Pairing of 4 active neutrons in the orbits above ²⁰⁸Pb: quasi-spin bounds

Above a frozen core, the model keeps five levels (g9/2, i11/2, j15/2, d5/2, s1/2) at ε = 0, 0.8, 1.4, 1.6, 2 MeV, with room for Ω = 5, 6, 8, 3, 1 time-reversed pairs. All 4 neutrons are paired (seniority 0). With p_j pairs in level j, and S₊ = Σ S_j₊ creating a pair in any state,
H = 1.6 p₂ + 2.8 p₃ + 3.2 p₄ + 4 p₅ − G S₊S₋, G = 0.25 MeV.
Bound the lowest energy E in this sector.

Bounds are rounded outwards (lower ones down, upper ones up), and the terms that go into them to the safe side. Gaps come from the printed numbers, unless stated otherwise.

The levels are quasi-spins 5/2, 3, 4, 3/2, 1/2, with S_j₊S_j₋ = p_j(Ω_j − p_j + 1). The Fermi sea p = (2, 0, 0, 0, 0) gives E ≤ 0 − 0.25·(2·4) = −2. The total quasi-spin is ≤ 23/2, so its Casimir gives S₊S₋ ≤ 2·22 = 44 and E ≥ 0 − 0.25·44 = −11. The state φ that attains 44 fills each level to 2/23, and has energy (2/23)·45.6 − 11 ≤ −7.03.

Cauchy–Schwarz. With weights w = 0.3085, 0.2653, 0.2918, 0.1034, 0.031 of sum 1, S₊S₋ ≤ Σ S_j₊S_j₋/w_j, so H ≥ Σ f_j(p_j) with convex f_j:
f₁ = −(0.25/0.3085) p(6 − p), increments −4.05, −2.43, −0.81, 0.81, 2.43
f₂ = 1.6 p − (0.25/0.2653) p(7 − p), increments −4.05, −2.17, −0.28, 1.60, 3.48, 5.37
f₃ = 2.8 p − (0.25/0.2918) p(9 − p), increments −4.05, −2.34, −0.63, 1.09, 2.80, 4.51, 6.23, 7.94
f₄ = 3.2 p − (0.25/0.1034) p(4 − p), increments −4.05, 0.78, 5.62
f₅ = 4 p − (0.25/0.031) p(2 − p), increments −4.06
The 2 smallest increments end at −4.05 (next: −4.05) and give p = (0, 0, 1, 0, 1), so E ≥ 0 + 0 − 4.055 + 0 − 4.065 ≥ −8.12.

Schur complement. The state φ draws 2 of 23 places without replacement, so its energy variance is (2·21/22)·[124.8/23 − (45.6/23)²] ≤ 2.855. Orthogonal to φ the quasi-spin is ≤ 21/2, so S₊S₋ ≤ 1·21 and H ≥ 0 − 0.25·21 = −5.25. With φ's energy rounded down, the lower root of (−7.035 − E)(−5.25 − E) = 2.855 gives E ≥ −8.054.

Two-level pieces. Write H as a sum of four pieces, each with one step of the spectrum and a share of G, so that E is at least the sum of their minima. With q pairs above level k, a piece is tridiagonal in q, for two quasi-spins that Perron–Frobenius makes maximal.
k | piece | quasi-spins | q | lowest ≥
1 | 1.6 q − 0.1375 S₊S₋ | 5/2, 9 | 0 to 2 | −3.880
2 | 1.2 q − 0.0975 S₊S₋ | 11/2, 6 | 0 to 2 | −3.334
3 | 0.4 q − 0.0125 S₊S₋ | 19/2, 2 | 0 to 2 | −0.489
4 | 0.8 q − 0.0025 S₊S₋ | 11, 1/2 | 0 to 1 | −0.106
Piece 1 has diagonal (−1.1, −1.5625, −1.475) and off-diagonal −0.1375·(12, √170). Shifted by 3.880, its pivots are 2.78, 1.34, 0.0032 > 0.
Piece 2 has diagonal (−1.95, −1.0425, 0.255) and off-diagonal −0.0975·(√240, √242). Shifted by 3.334, its pivots are 1.38, 0.643, 0.011 > 0.
Piece 4 has diagonal (−0.105, 0.7425) and off-diagonal −0.0025·(√42). Shifted by 0.106, its pivots are 0.00100, 0.59 > 0.
Summing all four, E ≥ −7.809.

Barta. No off-diagonal element of H is positive, so E is at least the least local energy Hψ/ψ of any ψ > 0. With the amplitude Π x_j^p_j on each placement of the 2 pairs, Hψ/ψ = Σ 2ε_j p_j − G[2 + (Σ p_j/x_j)(Σ (Ω_j − p_j) x_j)]. For x = 1, 0.717, 0.5914, 0.5588, 0.5031, the five lowest of the 14 fillings p and the highest are
(0, 0, 2, 0, 0): 5.6 − 0.25·(2 + 3.38181·15.0299) ≥ −7.6071
(0, 0, 0, 1, 1): 7.2 − 0.25·(2 + 3.777226·15.1508) ≥ −7.6070
(0, 0, 0, 2, 0): 6.4 − 0.25·(2 + 3.5791·15.0951) ≥ −7.6068
(2, 0, 0, 0, 0): 0 − 0.25·(2 + 2·14.2127) ≥ −7.6064
(0, 0, 1, 1, 0): 6 − 0.25·(2 + 3.480452·15.0625) ≥ −7.6061
(1, 0, 0, 0, 1): 4 − 0.25·(2 + 2.98768·14.7096) ≥ −7.4869
So E ≥ −7.6071.

The projected BCS state (S₁₊ + 0.72 S₂₊ + 0.59 S₃₊ + 0.56 S₄₊ + 0.5 S₅₊)²|0⟩/2! has a squared norm of about 69.1, the t² coefficient of (1 + t)⁵ (1 + 0.5184 t)⁶ (1 + 0.3481 t)⁸ (1 + 0.3136 t)³ (1 + 0.25 t). It has ⟨p⟩ ≈ 0.803, 0.521, 0.473, 0.160, 0.0428 and, from unrounded values, Σ 2ε_j⟨p_j⟩ ≤ 2.84324 and ⟨S₊S₋⟩ ≥ 41.67506, so E ≤ 2.84324 − 0.25·41.67506 ≤ −7.5755. Barta's least and greatest local energies Hψ/ψ for a converged ψ > 0 (14 components, 10 ms) give −7.5757 ≤ E ≤ −7.5756, with ⟨p⟩ ≈ 0.802, 0.520, 0.476, 0.159, 0.0431. That upper bound is a gain of 5.5756 MeV on the sea, of which this projected state misses 0.0018%.

The column G = 0.25 gives the gap from each lower bound above to −7.5756, as a share of that gain. The other two use their own gains, and retuned, unrounded bounds.
method | G = 0.0625 | G = 0.25 | G = 1 | time
Casimir | 528% | 61% | 12% | <1 ms
Cauchy–Schwarz | 2.1% | 9.8% | 6.2% | 90 ms
Schur | 363% | 8.6% | 0.067% | <1 ms
two-level pieces | 50% | 4.2% | 0.24% | 80 ms
Barta | 13% | 0.56% | 0.020% | 20 ms